Classical Heisenberg spins on the Lieb lattice, with J₁, J₂, J₃′ and J₃″

The infinite Lieb lattice consists of the integer points (x, y) with no odd coordinate (type A) or one (type B), with metric R² = x² + y². Each site has a classical unit vector S in three dimensions, and H = Σ J Sᵢ·Sⱼ, counting each pair once, with couplings labelled by symmetry class.

class | R² | example | pairs per site
1 | 1 | (0,0) to (1,0), A–B | 4/3
2 | 2 | (1,0) to (0,1), B–B | 4/3
3′ | 4 | (−1,0) to (1,0), B–B, a site at its midpoint | 2/3
3″ | 4 | (0,1) to (2,1), B–B, no site at its midpoint | 2/3

Bound the ground-state energy per site, E₀, for (J₁, J₂, J₃′, J₃″) = (−4, −3, 1, 2), (5, 2, 4, 4), (−10, 1, 5, 5) and (8, 3, −3, 1).

Decimal bounds are rounded outwards (lower ones down, upper ones up). Gaps come from the printed bounds.

The Luttinger–Tisza method relaxes |S| = 1 on every site to ⟨|S|²⟩ = 1 on average. The energy is then a quadratic form in Fourier modes, so E₀ ≥ min λ(k), where λ is the lowest eigenvalue of Λ = ½ Σ J e^(ik·r), summed over the separations r from one sublattice to another. Here k·r = ux + vy, and the sublattices are those of (0,0), (0,1) and (1,0). The nonzero upper entries are
Λ₁₂ = J₁ cos v
Λ₁₃ = J₁ cos u
Λ₂₂ = J₃′ cos 2v + J₃″ cos 2u
Λ₂₃ = 2J₂ cos u cos v
Λ₃₃ = J₃′ cos 2u + J₃″ cos 2v

Symmetric points of the zone, with some exact eigenvalues, are:
k₁ = (0°, 0°): J₃′ + J₃″ − 2J₂, and two more
k₂ = (90°, 0°): J₃″ − J₃′, and two more
k₃ = (90°, 90°): −J₃′ − J₃″ (×2), 0

For (−4, −3, 1, 2), in terms of each class's mean C = ⟨Sᵢ·Sⱼ⟩, the energy per site is E = −(16/3)C₁ − 4C₂ + (2/3)C₃′ + (4/3)C₃″ ≥ −34/3. A squared sum of the spins a, b, c, … of a cluster is never negative, and averaging it over the cluster's symmetry images constrains these means. Brackets give the classes of its pairs. Elaborate squares can do better than simple ones, but are listed only where they match the best bound from λ.
On the right triangle a (0,0), b (1,0), c (0,1) [ab, ac in class 1; bc in 2], ⟨|2a − b − c|²⟩ = 6 − 8C₁ + 2C₂, so L₁ = 3 − 4C₁ + C₂ ≥ 0.
On the right triangle a (−1,0), b (1,0), c (0,1) [ac, bc in 2; ab in 3′], ⟨|2c − a − b|²⟩ = 6 − 8C₂ + 2C₃′, so L₂ = 3 − 4C₂ + C₃′ ≥ 0.
On the square a (1,0), b (0,1), c (2,1), d (1,2) [ab, ac, bd, cd in 2; ad, bc in 3″], ⟨|a − b − c + d|²⟩ = 4 − 8C₂ + 4C₃″, so L₃ = 1 − 2C₂ + C₃″ ≥ 0. So E + 22/3 = (4/3)L₁ + (2/3)L₂ + (4/3)L₃ ≥ 0.
In floating point, λ = −7.3523, −4.5311, −3 at the symmetric points. The least found is −7.3523, at k₁. That is weaker than the bound so far. The eigenvector at (0°, 0°) would need |S|² = (1.12, 0.94, 0.94) on the sublattices.
Lyons and Kaplan fix ⟨|S|²⟩ on each type of site, so a shift of Λ’s diagonal that sums to zero costs unit spins nothing. Adding 2/3 on A and −1/3 on B lifts the least λ to −22/3, at k₁.
Collinear spins at azimuth k·r + φ on the site at r (one φ for each sublattice), with k = (0°, 0°), φ = (0°, 0°, 0°), all at polar angle 90° (as whenever none is given), have C = (1, 1, 1, 1) and E = −22/3. So E₀ = −22/3. Relative to the size of the upper bound, the gaps were 55% (bonds) and 0 (squares).

For (5, 2, 4, 4), E = (20/3)C₁ + (8/3)C₂ + (8/3)C₃′ + (8/3)C₃″ ≥ −44/3.
On the centred square a (0,−1), b (−1,0), c (0,0), d (1,0), e (0,1) [ac, bc, cd, ce in 1; ab, ad, be, de in 2; ae, bd in 3′], ⟨|a + b + 2c + d + e|²⟩ = 8 + 16C₁ + 8C₂ + 4C₃′, so L₄ = 2 + 4C₁ + 2C₂ + C₃′ ≥ 0.
On the sites of L₄, L₅ = ⟨|a + b + c + d + e|²⟩ = 5 + 8C₁ + 8C₂ + 4C₃′ ≥ 0. So E + 13/2 = (4/3)L₃ + (2/3)L₄ + (1/2)L₅ + (4/3)(1 + C₃″) ≥ 0.
Here λ = −3.2736, −5, −8 at the symmetric points. The least found is −8, at k₃. That is weaker than the bound so far.
Adding −13/4 on A and 13/8 on B lifts the least λ to −51/8, at k₂ and k₃. A grid of N steps along each reciprocal period misses at most B(2π/N)²/8, where B sums bounds on Λ's second derivatives in those phases. With B = 25/2, the grid N = 8192 (refined only where needed, in interval arithmetic) has the least λ = −51/8, and so proves E₀ ≥ −6.3751, in 4 s.
Coplanar spins with k = (75.5°, 75.5°), φ = (0°, 180°, 180°) have C = (−0.2504, 0.0627, −0.8746, −0.8746) and E ≤ −6.1666. Noncoplanar spins, optimized in the 12-site cell with periods (4,0), (0,4) (directions not listed), have C = (−0.312516, 0, −0.609334, −1) and E ≤ −6.3749. So −6.3751 ≤ E₀ ≤ −6.3749. The gaps were 130% (bonds), 2.0% (squares) and 0.0031% (Lyons–Kaplan, all from the grid and rounding).

For (−10, 1, 5, 5), E = −(40/3)C₁ + (4/3)C₂ + (10/3)C₃′ + (10/3)C₃″ ≥ −64/3.
On the sites of L₄, ⟨|a + b − 2c + d + e|²⟩ = 8 − 16C₁ + 8C₂ + 4C₃′, so L₆ = 2 − 4C₁ + 2C₂ + C₃′ ≥ 0. So E + 10 = (8/3)L₃ + (10/3)L₆ + (2/3)(1 + C₃″) ≥ 0.
Here λ = −9.3623, −10, −10 at the symmetric points. The least found is −10, at k₂ and k₃.
Coplanar spins with k = (63°, 63°), φ = (0°, 0°, 0°) have C = (0.45399, 0.20611, −0.58779, −0.58779) and E ≤ −9.6969. Coplanar spins with periods (4,0), (0,4), pointing along [1,0,0] at (0,0), (0,1), (0,2), (0,3); [0,−1,0] at (1,0), (3,2); [−1,0,0] at (2,0), (2,1), (2,2), (2,3); [0,1,0] at (3,0), (1,2), have C = (1/2, 0, 0, −1) and E = −10. So E₀ = −10. The gaps were 113% (bonds) and 0 (squares).

For (8, 3, −3, 1), E = (32/3)C₁ + 4C₂ − 2C₃′ + (2/3)C₃″ ≥ −52/3. Better, E + 32/3 = (2/3)L₃ + (8/3)L₄ + (14/3)(1 − C₃′) ≥ 0.
Here λ = −9.4891, −10.2462, 0 at the symmetric points. The least found is −10.2462, at k₂. With B = 13, the grids N = 8, 64, 8192 each have the least λ = −10.2462, and so prove E₀ ≥ −11.3, −10.262, −10.2463. The eigenvector at (90°, 0°) would need |S|² = (1.14, 1.86, 0) on the sublattices.
Adding 11/10 on A and −11/20 on B lifts the least λ to −10.2091, at k₂. With B = 13, the grid N = 8192 has the least λ = −10.2091, and so proves E₀ ≥ −10.2092.
Coplanar spins with k = (0°, 0°), φ = (0°, −131.8°, 131.8°) have C = (−0.66653, −0.11147, 1, 1) and E ≤ −8.8888. Coplanar spins with k = (90°, 0°), φ = (0°, 180°, 0°) and polar angles (133°, 93.9°, 0°) have C = (−0.68264, −0.06802, 1, 0.00463) and E ≤ −9.5504. Coplanar spins, optimized in the 12-site cell with periods (4,0), (0,4) (directions not listed), have C = (−0.70711, 0, 1, −1) and E ≤ −10.2091. So −10.2092 ≤ E₀ ≤ −10.2091. The gaps were 70% (bonds), 4.5% (squares), 0.36% (Luttinger–Tisza) and 0.00098% (Lyons–Kaplan, all from the grid and rounding).